Local-energy lower bounds in the M = 0⁻ sector of charges −2, −1, +3 with masses 3, 1, 2 in a plane

Particles 1, 2 and 3 have charges −2, −1, +3 and masses 3, 1, 2, and move in a continuous plane, with 1/r potentials. With ħ = 1,
H = p₁²/6 + p₂²/2 + p₃²/4 − 6/r₁ − 3/r₂ + 2/r₁₂,
where r₁ and r₂ are measured from particle 3 and p₃ = −p₁ − p₂.
The M = 0⁻ sector has angular momentum 0 and odd parity under reflection. It has no s orbitals, so its continuum starts at E∞ = −9.6, the 2p energy of the pair (1, 3), whose reduced mass is 1.2. Bound the bottom E₁ of its spectrum from below without knowing any higher level, with gaps relative to the binding energy B = E∞ − E₁.

Bounds and the final range are rounded outwards (lower ends down, upper ends up). Gaps come from the printed numbers.

Barta's inequality. Every function of the sector is A times a function of r₁, r₂, r₁₂, with A = x₁y₂ − y₁x₂. Take φ = N exp(−S) with N = A, which needn't be normalizable. Writing ψ = φf gives ⟨H⟩ = ∫ |φ|² Σᵢ|∇ᵢf|²/(2mᵢ) + ⟨Hφ/φ⟩, so E₁ is at least the infimum of the local energy Hφ/φ = V + Σᵢ(ΔᵢS − |∇ᵢS|² + 2∇ᵢS·∇ᵢN/N)/(2mᵢ), as the kinetic energy annihilates N. The poles of the potential V cancel if S's slope in each distance is exactly that pair's reduced mass times its attraction, divided by ½ (in a plane) plus the order of N's zero where that pair meets, here 1.2 × 6/1.5, (2/3) × 3/1.5 and −0.75 × 2/1.5. That gives S₀ = 4.8r₁ + (4/3)r₂ − r₁₂ and, with θᵢ the angle at particle i,
Hφ/φ = −11.6 + 1.6 cos θ₁ + (4/3) cos θ₂ − 3.2 cos θ₃.
This is least on a straight line, since a stationary triangle would need all three cosines' coefficients to share a strict sign. With particle 1, 2 or 3 in the middle it is −226/15, −218/15 or −82/15, so E₁ ≥ −226/15. Dropping the repulsion and p₃² gives −26, which is worse. From above, 140 Hylleraas terms give E₁ ≤ −9.78601, which sets the scale B ≈ 0.1860.

Cubic corrections. Take S = S₀ + P/(ℓ² + r₁² + r₂²) with ℓ = 0.9, where the cubic P leaves those slopes unchanged wherever two particles meet. Hφ/φ is concave in P, so the best P solves a convex problem. Its terms were dropped one at a time, always the one least missed on a sample of triangles. The table admits them in the reverse order, and gives the best bound so far:
term added | E₁ ≥ | gap/B
r₁₂² | −226/15 | 28
r₂(r₁² − r₁₂²) | −14.55 | 26
r₁³ | −12.05 | 12
r₂³ | −11.81 | 11
[r₁r₂(r₁ + r₂ − r₁₂) + r₁₂(r₁² + r₂²)/2] | −11.67 | 10
r₁(r₂² − r₁₂²) | −11.6 | 9.8
r₁₂³ | −10.651 | 4.7
r₁² | −10.623 | 4.5
r₂² | −10.382 | 3.2
r₁₂(r₁² − r₂²) | −10.359 | 3.1
With all the terms, ℓ = 0.4 gives −10.485, ℓ = 2 gives −10.86 and ℓ = 5 gives −12.31.

Certificates. Clearing denominators turns Hφ/φ − E into a polynomial of degree 11, and its Bernstein coefficients are checked to be nonnegative on boxes of size and shape that cover all triangles, however large. With P's coefficients rounded, which can cost a little,
P = 0.86r₁₂² − 1.4r₁³ − 0.52r₂(r₁² − r₁₂²) proves E₁ ≥ −12.06;
P = 0.73r₁₂² − 1.2r₁³ − 0.31r₂³ − 0.42r₂(r₁² − r₁₂²) + 0.078[r₁r₂(r₁ + r₂ − r₁₂) + r₁₂(r₁² + r₂²)/2] proves E₁ ≥ −11.71;
P = 0.929r₁² + 0.452r₂² + 0.502r₁₂² − 1.85r₁³ − 0.864r₂³ − 0.535r₁₂³ − 0.782r₁(r₂² − r₁₂²) − 1.15r₂(r₁² − r₁₂²) + 1.14[r₁r₂(r₁ + r₂ − r₁₂) + r₁₂(r₁² + r₂²)/2] proves E₁ ≥ −10.384. On a few triangles, the local energy of S₀ compares as follows with that for the last P, whose three parts use the unrounded slopes:
r₁, r₂, r₁₂ | Hφ/φ for S₀ | S's three slopes | V | terms linear in S | quadratic term | Hφ/φ
0.3, 0.6, 0.3 | −15.07 | 4.85, 1.15, −0.395 | −18.333 | 21.888 | −13.900 | −10.345
0.3, 0.6, 0.9 | −5.47 | 4.88, 1.46, 0.0469 | −22.78 | 25.02 | −8.10 | −5.86
0.3, 1.5, 1.2 | −15.07 | 4.79, 0.463, 0.402 | −20.33 | 21.09 | −10.47 | −9.71
0.6, 0.3, 0.3 | −14.53 | 4.19, 1.43, −0.447 | −13.33 | 16.30 | −12.00 | −9.03
0.6, 3, 3 | −10.45 | 4.70, 0.225, 0.511 | −10.33 | 10.05 | −9.68 | −9.96
1.2, 1.5, 0.3 | −15.07 | 3.98, 1.04, −0.599 | −0.33333 | 1.93667 | −9.90902 | −8.30568
1.5, 0.6, 1.2 | −12.62 | 2.93, 1.62, 0.119 | −7.33 | 8.68 | −7.16 | −5.81
1.8, 2.4, 3 | −9.57 | 3.47, 0.875, 0.404 | −3.917 | 2.764 | −6.256 | −7.409

What holds the cubic bound down at ℓ = 0.9. The dual optimum (uncertified) is a distribution over the triangles where Hφ/φ is least. Each row merges nearby triangles and shows the heaviest:
weight | r₁, r₂, r₁₂
66% | 0.41, 1.41, 1.54
10% | infinitely large, as 1.00 : 1.00 : ≈ 0 (flat)
9% | 0.389, 0.397, 0.008 (flat)
8% | ≈ 0, 1.06, 1.06 (flat)
6% | infinitely large, as ≈ 0 : 1.00 : 1.00 (flat)
1% | all others

Higher degrees. Take S = S₀ + P/(ℓ² + r₁² + r₂²)ⁿ, with P of degree 2n + 1 and ℓ from a coarse scan:
n | coefficients | ℓ | E₁ ≥ | gap/B | seconds
1 | 10 | 0.9 | −10.359 | 3.1 | 2
2 | 40 | 0.6 | −9.8094 | 0.13 | 20
3 | 98 | 0.4 | −9.78846 | 0.013 | 90
So −9.78846 ≤ E₁ ≤ −9.78601. The binding energy lies between 0.18601 and 0.18846.